Ising model on the AlB₂-type lattice, with J₁, J₂, Y and h

The infinite AlB₂-type lattice consists of the integer points (x, y, z) with z even and x − y divisible by 3 (type A), or z odd and x − y not divisible by 3 (type B), with metric R² = 2x² + 2xy + 2y² + z². Each site has a spin σ = ±1, and H = Σ J σᵢσⱼ + Σ Y σᵢσⱼσₖσₗ − Σ h σᵢ, counting each pair once, with couplings labelled by symmetry class. Y acts on every image of the tetrahedron (0,0,0), (1,0,1), (0,1,1), (0,0,2) (2 per site).

class | R² | example | pairs per site
1 | 2 | (1,0,1) to (0,1,1), B–B | 1
2 | 3 | (0,0,0) to (1,0,1), A–B | 4

Bound the ground-state energy per site, E₀, for (J₁, J₂, Y, h) = (3, 1, −1, 1), (3, 2, −1, 2) and (−8, 2, 3, 7).

With spatial averages M = ⟨σ⟩, C = ⟨σᵢσⱼ⟩ and U = ⟨σᵢσⱼσₖσₗ⟩, the energy per site is E = J₁C₁ + 4J₂C₂ + 2YU − (1/3)hM_A − (2/3)hM_B. An inequality that holds in every state of a small cluster can be averaged over all the cluster's symmetry images. That makes it a linear constraint on these moments in any configuration, periodic or not. Below, a, b, c, … are the values on a cluster's sites, in order, and brackets give the classes of their pairs. Each step adds a constraint that the last optimum violates, and minimizes E again. The steps were picked from a wider search, with the final certificate known.

For (3, 1, −1, 1), E = −(1/3)M_A − (2/3)M_B + 3C₁ + 4C₂ − 2U. Term by term, E ≥ −10 at the moments (M_A, M_B, C₁, C₂, U) = (1, 1, −1, −1, 1).
On the pair a (1,0,1), b (0,1,1) [types BB; in class 1], L₁ = ⟨(1−a)(1−b)⟩ = 1 − 2M_B + C₁ ≥ 0. It was −2 at the last optimum; now linear programming gives E ≥ −28/3 at (1, 0, −1, −1, 1).
On (0,0,0), (1,0,1) [types AB; in class 2], L₂ = ⟨(1−a)(1−b)⟩ = 1 − M_A − M_B + C₂ ≥ 0. It was −1; now E ≥ −9 at (0, 0, −1, −1, 1).
On the triangle a (0,0,0), b (1,0,1), c (0,1,1) [types ABB; bc in class 1; ab, ac in 2], ⟨(a+b+c)²⟩ = 3 + 2C₁ + 4C₂ ≥ 1, as the sum is odd, so L₃ = 1 + C₁ + 2C₂ ≥ 0. It was −2; now E ≥ −16/3 at (1, 0, −1, 0, 1).
On the tetrahedron a (0,0,0), b (1,0,1), c (0,1,1), d (0,0,2) [types ABBA], add these lines, whose means follow the arrows:
  −2(a + d) → −4M_A
  −2(b + c) → −4M_B
  2bc → 2C₁
  ab + ac + bd + cd → 4C₂
  −2abcd → −2U
Over 2⁴ states the least sum is −4, so L₄ = 2 − 2M_A − 2M_B + C₁ + 2C₂ − U ≥ 0. It was −2; now E ≥ −5 at (0, 0, −1, 0, 1).
The certificate is E + 5 = (1/6)L₁ + (11/6)L₃ + (1/6)L₄ + (5/6)(1 + C₁) + (11/6)(1 − U), in which no term is negative. From above, a search of periodic cells suggests σ = −1 only where 4x − 4y + 3z ≡ 0, 5, 7 mod 12 (6-site cell). Per cell 6 of 6 and 12 of 24 pairs are antiparallel, which matches the optimum, so E₀ = −5.
Relative to the ordering energy (a uniformly random configuration’s energy minus this one’s), 5, the gap went 100%, 87%, 80%, 6.7%, 0, and dropping one constraint reopens it to 6.7% (L₁), 73% (L₃) or 6.7% (L₄). For general couplings the multipliers are h/6 on L₁, (12J₂ − h)/6 on L₃, h/6 on L₄, (6J₁ − 12J₂ − h)/6 on (1 + C₁) and (−12Y − h)/6 on (1 − U). Varying h alone, the proof holds for 0 ≤ h ≤ 6. Above 6 the structure is beaten by σ = −1 on type A and σ = +1 on type B, with moments (−1, 1, 1, −1, 1).

For (3, 2, −1, 2), E = −(2/3)M_A − (4/3)M_B + 3C₁ + 8C₂ − 2U. With L₁ to L₄, E ≥ −23/3 at (−1, 1, 1, −1, 1).
The certificate is E + 23/3 = (7/3)L₃ + (2/3)L₄ + (2/3)(1 + M_A) + 2(1 + C₂) + (4/3)(1 − U). Take σ = −1 on type A and σ = +1 on type B. Per cell 0 of 3 and 12 of 12 pairs are antiparallel, which matches the optimum, so E₀ = −23/3.
Relative to the ordering energy, 23/3, dropping one constraint reopens the gap to 61% (L₃). Dropping just L₄ costs nothing. For general couplings the multipliers are (3J₁ − h)/3 on L₃, h/3 on L₄, h/3 on (1 + M_A), 4J₂ − 2J₁ on (1 + C₂) and (−6Y − h)/3 on (1 − U). Varying h alone, the proof holds for 0 ≤ h ≤ 6.

For (−8, 2, 3, 7), E = −(7/3)M_A − (14/3)M_B − 8C₁ + 8C₂ + 6U. With L₁ to L₄, E ≥ −73/3 at (−1, 1, 1, −1, −1).
On the sites of L₄, add:
  ab + ac + bd + cd → 4C₂
  2abcd → 2U
Over 2⁴ states the least sum is −2, so L₅ = 1 + 2C₂ + U ≥ 0. It was −2; now E ≥ −56/3 at (0, 1, 1, 0, −1).
The certificate is E + 56/3 = (7/3)L₂ + (17/6)L₅ + (7/3)(1 − M_B) + 8(1 − C₁) + (19/6)(1 + U). Take σ = −1 only where z ≡ 0 mod 4 (6-site cell). Per cell 0 of 6 and 12 of 24 pairs are antiparallel, which matches the optimum, so E₀ = −56/3.
Relative to the ordering energy, 56/3, the gap went 30%, 0, and dropping one constraint reopens it to 13% (L₂) or 30% (L₅). The simpler choice of σ = −1 on type A and σ = +1 on type B has moments (−1, 1, 1, −1, 1), so the certificate's nonzero term is 1 + U = 2, and it lies (19/6)·2 = 19/3 above the lower bound.

The searches whose results were kept took 0.04 s, with candidate clusters and inequalities already listed.